Lattice gas on the stretched triangular lattice, with V₁, V₂ and W

The infinite stretched triangular lattice consists of the integer points (x, y) with x + y even, with metric R² = x² + 5y². Each site has an occupation n = 0 or 1, and H = Σ V nᵢnⱼ + Σ W nᵢnⱼnₖ, counting each pair once, with couplings labelled by symmetry class. W acts on every image of the triangle (−2,0), (0,0), (1,1) (4 per site).

class | R² | example | pairs per site
1 | 4 | (0,0) to (2,0) | 1
2 | 6 | (0,0) to (1,1) | 2

Bound the least energy per site E₀ at each density θ from 0 to 1, for (V₁, V₂, W) = (12, 8, −1), (20, 6, −1), (5, 3, 1), (3, −1, 1) and (10, 4, 1).

With spatial averages θ = ⟨n⟩, P = ⟨nᵢnⱼ⟩ and T = ⟨nᵢnⱼnₖ⟩, the energy per site is E = V₁P₁ + 2V₂P₂ + 4WT. An inequality that holds in every state of a small cluster can be averaged over all the cluster's symmetry images. That makes it a linear constraint on these moments in any configuration, periodic or not. Below, a, b, c, … are the values on a cluster's sites, in order, and brackets give the classes of their pairs. Coexisting domains of two structures attain the chord between their points (θ, E). Kanamori's method proves a chord to be E₀ by writing E minus the chord as a sum of nonnegative terms.

For (12, 8, −1), E = 12P₁ + 16P₂ − 4T. A search of periodic cells suggests these structures, with moments (θ, P₁, P₂, T):
I: the empty lattice; (0, 0, 0, 0); E = 0
II: particles only where x ≡ 0 mod 3 (3-site cell); (1/3, 0, 0, 0); E = 0
III: vacancies only where x ≡ 0 mod 3 (3-site cell); (2/3, 1/3, 1/3, 1/3); E = 8
IV: the full lattice; (1, 1, 1, 1); E = 24

On the triangle a (−2,0), b (0,0), c (1,1) [ab in class 1; abc in T], L₁ = ⟨ab(1−c)⟩ = P₁ − T ≥ 0.
Chord I–II is exact, as E = 4L₁ + 8P₁ + 16P₂ ≥ 0.
On the triangle a (0,0), b (2,0), c (1,1) [ab in class 1; ac, bc in 2], the integer N = a+b+c has ⟨N⟩ = 3θ and ⟨N²⟩ = 3θ + 2P₁ + 4P₂, so (N−1)(N−2) ≥ 0 gives L₂ = 1 − 3θ + P₁ + 2P₂ ≥ 0.
Chord II–III is exact, as E − (24θ − 8) = 4L₁ + 8L₂ ≥ 0.
On (0,0), (1,1) [in class 2], L₃ = ⟨(1−a)(1−b)⟩ = 1 − 2θ + P₂ ≥ 0.
On (0,0), (2,0) [in class 1], L₄ = ⟨(1−a)(1−b)⟩ = 1 − 2θ + P₁ ≥ 0.
Chord III–IV is exact, as E − (48θ − 24) = 4L₁ + 16L₃ + 8L₄ ≥ 0.

So at chemical potential μ the ground state has θ = 1/3 for 0 < μ < 24 and θ = 2/3 for 24 < μ < 48. A linear program at fixed θ also bounds E₀, starting from the range that the one-site moment leaves each term alone (Fréchet's inequalities). The table gives its bound at the θ of II and III as larger clusters are admitted, and the worst gap there, relative to the 88/27 by which III beats a random arrangement with the same θ, which has E = 304/27.

θ | 1/3 | 2/3 | gap
each term alone (Fréchet) | −4/3 | 20/3 | 41%
plus L on ≤ 3 sites | 0 | 8 | 0

For (20, 6, −1), E = 20P₁ + 12P₂ − 4T. The candidates are:
I: θ = 0, E = 0
II: θ = 1/3, E = 0
V: particles only where x − y ≡ 0 mod 4 (2-site cell); (1/2, 0, 1/4, 0); E = 3
III: θ = 2/3, E = 28/3
IV: θ = 1, E = 28

Chord I–II is exact, as E = 4L₁ + 16P₁ + 12P₂ ≥ 0.
Chord II–V is exact, as E − (18θ − 6) = 4L₁ + 6L₂ + 10P₁ ≥ 0.
Chord V–III is exact, as E − (38θ − 16) = 4L₁ + 6L₂ + 10L₄ ≥ 0.
Chord III–IV is exact, as E − (56θ − 28) = 4L₁ + 12L₃ + 16L₄ ≥ 0.
So θ = 1/3 for 0 < μ < 18, θ = 1/2 for 18 < μ < 38 and θ = 2/3 for 38 < μ < 56. At θ = 1/2 the linear program's bound, with Fréchet's inequalities always kept, drops from 3 to 1 without L₁ and 0 without L₂. No other single L matters there.

For (5, 3, 1), E = 5P₁ + 6P₂ + 4T. The candidates are:
I: θ = 0, E = 0
II: θ = 1/3, E = 0
V: θ = 1/2, E = 3/2
VI: vacancies only where x ≡ 0, 1 mod 5 (5-site cell); (3/5, 1/5, 2/5, 0); E = 17/5
VII: vacancies only at (0,0), with periods (4,0), (2,2) (4-site cell); (3/4, 1/2, 1/2, 1/4); E = 13/2
IV: θ = 1, E = 15

Chord I–II is exact, as E = 5P₁ + 6P₂ + 4T ≥ 0.
Chord II–V is exact, as E − (9θ − 3) = 3L₂ + 2P₁ + 4T ≥ 0.
On the parallelogram a (0,0), b (2,0), c (−1,1), d (1,1), add these lines, whose means follow the arrows:
  −2(b + c) − 3(a + d) → −10θ
  ab + cd → 2P₁
  2ad + ac + bd → 4P₂
  abc + bcd → 2T
Over 2⁴ states the least sum is −4, so L₅ = 2 − 5θ + P₁ + 2P₂ + T ≥ 0.
Chord V–VI is exact, as E − (19θ − 8) = 2L₄ + 3L₅ + T ≥ 0.
On (−2,0), (0,0), (1,1) [ab in 1; bc in 2; abc in T], L₆ = ⟨b(1−a)(1−c)⟩ = θ − P₁ − P₂ + T ≥ 0.
Chord VI–VII is exact, as E − ((62/3)θ − 9) = (7/3)L₄ + (10/3)L₅ + (2/3)L₆ ≥ 0.
Chord VII–IV is exact, as E − (34θ − 19) = 10L₃ + 9L₄ + 4L₆ ≥ 0.
So θ = 1/3 for 0 < μ < 9, θ = 1/2 for 9 < μ < 19, θ = 3/5 for 19 < μ < 62/3 and θ = 3/4 for 62/3 < μ < 34.

For (3, −1, 1), E = 3P₁ − 2P₂ + 4T. The candidates are:
I: θ = 0, E = 0
V: θ = 1/2, E = −1/2
VI: θ = 3/5, E = −1/5
VII: θ = 3/4, E = 3/2
IV: θ = 1, E = 5

On the sites of L₂, (a+b−c)(a+b−c−1) ≥ 0 gives L₇ = θ + P₁ − 2P₂ ≥ 0.
Chord I–V is exact, as E + θ = L₇ + 2P₁ + 4T ≥ 0.
Chord V–VI is exact, as E − (3θ − 2) = 2L₄ + L₇ + 4T ≥ 0.
Chord VI–VII is exact, as E − ((34/3)θ − 7) = (17/3)L₄ + (2/3)L₅ + (10/3)L₆ ≥ 0.
Chord VII–IV is exact, as E − (14θ − 9) = 2L₃ + 7L₄ + 4L₆ ≥ 0.
So θ = 1/2 for −1 < μ < 3, θ = 3/5 for 3 < μ < 34/3 and θ = 3/4 for 34/3 < μ < 14.

For (10, 4, 1), E = 10P₁ + 8P₂ + 4T. The candidates are:
I: θ = 0, E = 0
II: θ = 1/3, E = 0
V: θ = 1/2, E = 2
VII: θ = 3/4, E = 10
IV: θ = 1, E = 22

Chord I–II is exact, as E = 10P₁ + 8P₂ + 4T ≥ 0.
Chord II–V is exact, as E − (12θ − 4) = 4L₂ + 6P₁ + 4T ≥ 0.
Chord V–VII is exact, as E − (32θ − 14) = 6L₄ + 4L₅ ≥ 0.
Chord VII–IV is exact, as E − (48θ − 26) = 12L₃ + 14L₄ + 4L₆ ≥ 0.
So θ = 1/3 for 0 < μ < 12, θ = 1/2 for 12 < μ < 32 and θ = 3/4 for 32 < μ < 48.

The searches whose results were kept took 0.4 s.